First stop band of a dielectric stack of three layers

An infinite stack of period 1 has thicknesses d = 0.6, 0.1 and 0.3 and permittivities ε = 6, 5 and 16. Let ν be the period over the vacuum wavelength, and λ = (2πν)². At normal incidence −(p u′)′ = λ w u, with p = 1 and w = ε. Bound the edges ν₁ and ν₂ of the first gap.

Bounds are rounded outwards (lower ones down, upper ones up). Percentages come from the printed numbers, and those after “at least” are rounded down.

The edges are the two lowest antiperiodic eigenvalues λⱼ = 1/xⱼ, and by Hadamard's theorem the period's transfer matrix has (2 + tr T)/4 = Π(1 − λxⱼ). A layer with r = d/p, m = wd and φ² = λrm multiplies (u, pu′) by [[cos φ, r sin φ/φ], [−λm sin φ/φ, cos φ]]. The running product T is a power series with exact rational coefficients, shown here cut short and rounded:

through layer | r | m | T₁₁ | T₁₂ | T₂₁ | T₂₂
1 | 0.6 | 3.6 | 1 − 1.08λ + 0.1944λ² | 0.6 − 0.216λ | −3.6λ + 1.296λ² | 1 − 1.08λ + 0.1944λ²
2 | 0.1 | 0.5 | 1 − 1.465λ + 0.35410λ² | 0.7 − 0.33983λ | −4.1λ + 1.9302λ² | 1 − 1.405λ + 0.33200λ²
3 | 0.3 | 4.8 | 1 − 3.415λ + 2.3696λ² | 1 − 1.3373λ | −8.9λ + 13.066λ² | 1 − 5.485λ + 3.8676λ²

The full, unrounded product has
(2 + tr T)/4 ≈ 1 − 2.225 λ + 1.55929 λ² − 0.435950 λ³ + 0.0652562 λ⁴ − 0.00607553 λ⁵ + …

The xⱼ are the Green's operator's eigenvalues, all positive, and Newton's identities give its traces sₙ = Σ xⱼⁿ:
s₁ = Σr Σm/4 = 1×8.9/4 = 2.225
s₂ ≈ 2.225 s₁ − 1.55929 × 2 ≈ 1.83205
s₃ ≈ 2.225 s₂ − 1.55929 s₁ + 0.435950 × 3 ≈ 1.91474
s₄ ≈ 2.225 s₃ − 1.55929 s₂ + 0.435950 s₁ − 0.0652562 × 4 ≈ 2.11256
s₅ ≈ 2.225 s₄ − 1.55929 s₃ + 0.435950 s₂ − 0.0652562 s₁ + 0.00607553 × 5 ≈ 2.39868

Since x₁ ≤ s₁, ν₁ ≥ 0.106 (Lyapunov, Krein). The ratio sₙ/sₙ₋₁ bounds x₁ from below, being a weighted mean of the xⱼ. Likewise the roots of (s₃ − xs₂)(s₅ − xs₄) = (s₄ − xs₃)² are Ritz values, and bound x₁ and x₂ from below. From these s₂ to s₅, x² − 1.7125x + 0.63669 ≈ 0, so x₁ ≥ 1.1668 and x₂ ≥ 0.545. Each leaves less of s₅ for the other: x₁⁵ + x₂⁵ ≤ s₅, with x₂ ≤ x₁, gives x₁ ≤ 1.1865 and x₂ ≤ 0.750. The exact traces confirm all four. Without rounding, in terms of ν = 1/(2π√x), and ending at other traces, against a true gap of about 0.05132 (uncertified, from the roots of 2 + tr T):

last trace | ν₁ | ν₂ | share of the gap proved
1 | ≥ 0.106 | ≥ 0.150 | none
2 | [0.136, 0.176] | ≥ 0.162 | none
3 | [0.142, 0.156] | ≥ 0.166 | 19.5%
4 | [0.1449, 0.1506] | [0.171, 0.355] | 39.8%
5 | [0.1461, 0.1474] | [0.183, 0.216] | 69.4%
6 | [0.14648, 0.14661] | [0.1944, 0.2003] | 93.1%
7 | [0.146526, 0.146537] | [0.19728, 0.19819] | 98.9%
8 | [0.1465301, 0.1465310] | [0.19776, 0.19790] | 99.8%
9 | [0.1465303, 0.1465305] | [0.197836, 0.197857] | 99.97%

Nine traces take 9 ms and forbid 0.1465305 < ν < 0.197836, a band 30% as wide as its central frequency. By their upper bounds, the two edges supply at least 53% and 29% of s₁, and 85% and 14% of s₃. The travel time is Σ√(rm) ≈ 1.47 + 0.224 + 1.20, so Bragg's condition gives ν ≈ 0.173, inside the gap.